A wire network of nine cells at flux 1/4 per square

· · · · 1 ·
2 3 3 3 4 5
2 6 6 7 · ·
8 9 · · · ·

Equal digits mark the unit squares of one cell, and thin wires follow the cells' outlines. With f = 1/4 flux quanta per square, bound the lowest eigenvalue λ of (−i d/ds − a)², where a is the vector potential along a wire and junctions are Kirchhoff. In a superconductor, λ sets the Little–Parks shift of Tc.

Bounds are rounded outwards (lower ones down, upper ones up). Percentages come from the printed bounds.

From the picture's lower left corner, the junctions are at A(1, 3), B(4, 3), C(5, 3), D(1, 2), E(3, 2), F(4, 2), G(5, 2), H(0, 1), I(1, 1), J(2, 1), K(3, 1), L(1, 0). A ring of length P whose flux is δ from an integer costs at least (2πδ/P)². Share out each wire's kinetic energy among rings:

cells enclosed | wires | P | flux | level | share | share×level ≥
2 | AD AH DI HI | 6 | 1/2 | π²/36 | 1/4 | 0.0685
6 | DE DI EK IJ JK | 6 | 1/2 | π²/36 | 1/4 | 0.0685
7 | EF EK FK | 4 | 1/4 | π²/64 | 1/2 | 0.0771
8 | HI HL IL | 4 | 1/4 | π²/64 | 1/2 | 0.0771
1, 4 | BC′ BF CG FG | 6 | 1/2 | π²/36 | 1/4 | 0.0685
4, 5 | BC BF CG′ FG | 6 | 1/2 | π²/36 | 1/4 | 0.0685
8, 9 | HI HL IJ JL | 6 | 1/2 | π²/36 | 1/4 | 0.0685
3, 6, 7 | AB AD BF DI FK IJ JK | 10 | 3/2 | π²/100 | 1/2 | 0.0493
1, 3, 4, 5 | AB AD BC′ CG′ DE EF FG | 14 | 3/2 | π²/196 | 1/4 | 0.0125
2, 3, 4, 6, 8, 9 | AB AH BC CG EF EK FG HL JK JL | 16 | 5/2 | π²/256 | 1/4 | 0.0096

No wire's shares may exceed 1 in all, and each wire collects share×level from every ring through it. The phase θ is for later.

wire | cells beside it | ℓ | θ = 2πf∫x dy | share used | cost per probability
AB | 3 | 3 | 0 | 1 | 0.0493 + 0.0125 + 0.0096 = 0.0714
AD | 2, 3 | 1 | −π/2 | 1 | 0.0685 + 0.0493 + 0.0125 = 0.1303
AH | 2 | 3 | 0 | 1/2 | 0.0685 + 0.0096 = 0.0781
BC | 1, 4 | 1 | 0 | 1/2 | 0.0685 + 0.0096 = 0.0781
BC′ | 1 | 3 | −π/2 | 1/2 | 0.0685 + 0.0125 = 0.0810
BF | 3, 4 | 1 | −2π | 1 | 0.0685 + 0.0685 + 0.0493 = 0.1863
CG | 4, 5 | 1 | −5π/2 | 1/2 | 0.0685 + 0.0096 = 0.0781
CG′ | 5 | 3 | −3π | 1/2 | 0.0685 + 0.0125 = 0.0810
DE | 3, 6 | 2 | 0 | 1/2 | 0.0685 + 0.0125 = 0.0810
DI | 2, 6 | 1 | −π/2 | 1 | 0.0685 + 0.0685 + 0.0493 = 0.1863
EF | 3, 7 | 1 | 0 | 1 | 0.0771 + 0.0125 + 0.0096 = 0.0992
EK | 6, 7 | 1 | −3π/2 | 1 | 0.0685 + 0.0771 + 0.0096 = 0.1552
FG | 4 | 1 | 0 | 1 | 0.0685 + 0.0685 + 0.0125 + 0.0096 = 0.1591
FK | 7 | 2 | −2π | 1 | 0.0771 + 0.0493 = 0.1264
HI | 2, 8 | 1 | 0 | 1 | 0.0685 + 0.0771 + 0.0685 = 0.2141
HL | 8 | 2 | 0 | 1 | 0.0771 + 0.0685 + 0.0096 = 0.1552
IJ | 6, 9 | 1 | 0 | 1 | 0.0685 + 0.0685 + 0.0493 = 0.1863
IL | 8, 9 | 1 | −π/2 | 1/2 | 0.0771
JK | 6 | 1 | 0 | 1 | 0.0685 + 0.0493 + 0.0096 = 0.1274
JL | 9 | 2 | −π | 1/2 | 0.0685 + 0.0096 = 0.0781

The cheapest wire bounds the whole, so λ ≥ 0.0714, set by AB. From above, London's trial state has constant modulus. If its phase winds (0, 0, 1, 0, 0, 1, 0, 0, 0) times around the cells, its loop currents 2πj obey Kirchhoff's equations, with lengths as resistances and winding − flux as the source:

4j₁ − j₄ = −1/4
6j₂ − j₃ − j₆ − j₈ = −1/2
−j₂ + 8j₃ − j₄ − 2j₆ − j₇ = 1 − 3/4
−j₁ − j₃ + 4j₄ − j₅ = −1/4
−j₄ + 4j₅ = −1/4
−j₂ − 2j₃ + 6j₆ − j₇ − j₉ = 1 − 1/2
−j₃ − j₆ + 4j₇ = −1/4
−j₂ + 4j₈ − j₉ = −1/4
−j₆ − j₈ + 4j₉ = −1/4

Thus j ≈ (−0.088222, −0.089222, 0.014892, −0.102888, −0.088222, 0.053344, −0.045441, −0.103570, −0.075056), and Σj×(right side) ≈ 0.200856. Times 4π², over the total length 32, this gives λ ≤ 0.2478. The windings (0, 1, 1, 0, 0, 1, 0, 0, 0) give the next-lowest value, 0.2645.

Solving on each wire gives an exact count. The levels below k² number Σ⌊kℓ/π⌋ plus the negative pivots of the Hermitian matrix with diagonal Σ cot kℓ and off-diagonals −Σexp(iθ)/sin kℓ.

Here every kℓ is below π, so only the pivots count.

k | pivots, A to L | count
0.4509 | 2.51, 4.16, 3.05, 2.51, 4.27, 3.58, 1.37, 1.61, 4.84, 3.83, 0.065, 0.202 | 0
0.451 | 2.51, 4.15, 3.05, 2.50, 4.27, 3.58, 1.37, 1.61, 4.84, 3.83, 0.054, −0.0043 | 1

The count gives 0.203310 ≤ λ ≤ 0.203401. The rings reach 35% of that upper bound, and London's exceeds it by 22%.

The three methods at this and other fields:

flux f | rings' bound, best shares | λ | London's bound | windings
1/12 | 0.0330 | 0.0690 to 0.0691 | 0.0823 | (0, 0, 0, 0, 0, 0, 0, 0, 0)
1/6 | 0.0780 | 0.139 to 0.140 | 0.164 | (0, 0, 1, 0, 0, 0, 0, 0, 0)
1/4 | 0.0745 | 0.203310 to 0.203401 | 0.248 | (0, 0, 1, 0, 0, 1, 0, 0, 0)
1/3 | 0.0403 | 0.191 to 0.192 | 0.303 | (0, 1, 1, 0, 0, 1, 0, 0, 0)
5/12 | 0.0610 | 0.188 to 0.189 | 0.355 | (0, 1, 1, 1, 0, 1, 0, 0, 1)
1/2 | 0.105 | 0.180 to 0.181 | 0.394 | (0, 1, 1, 1, 0, 1, 1, 1, 0)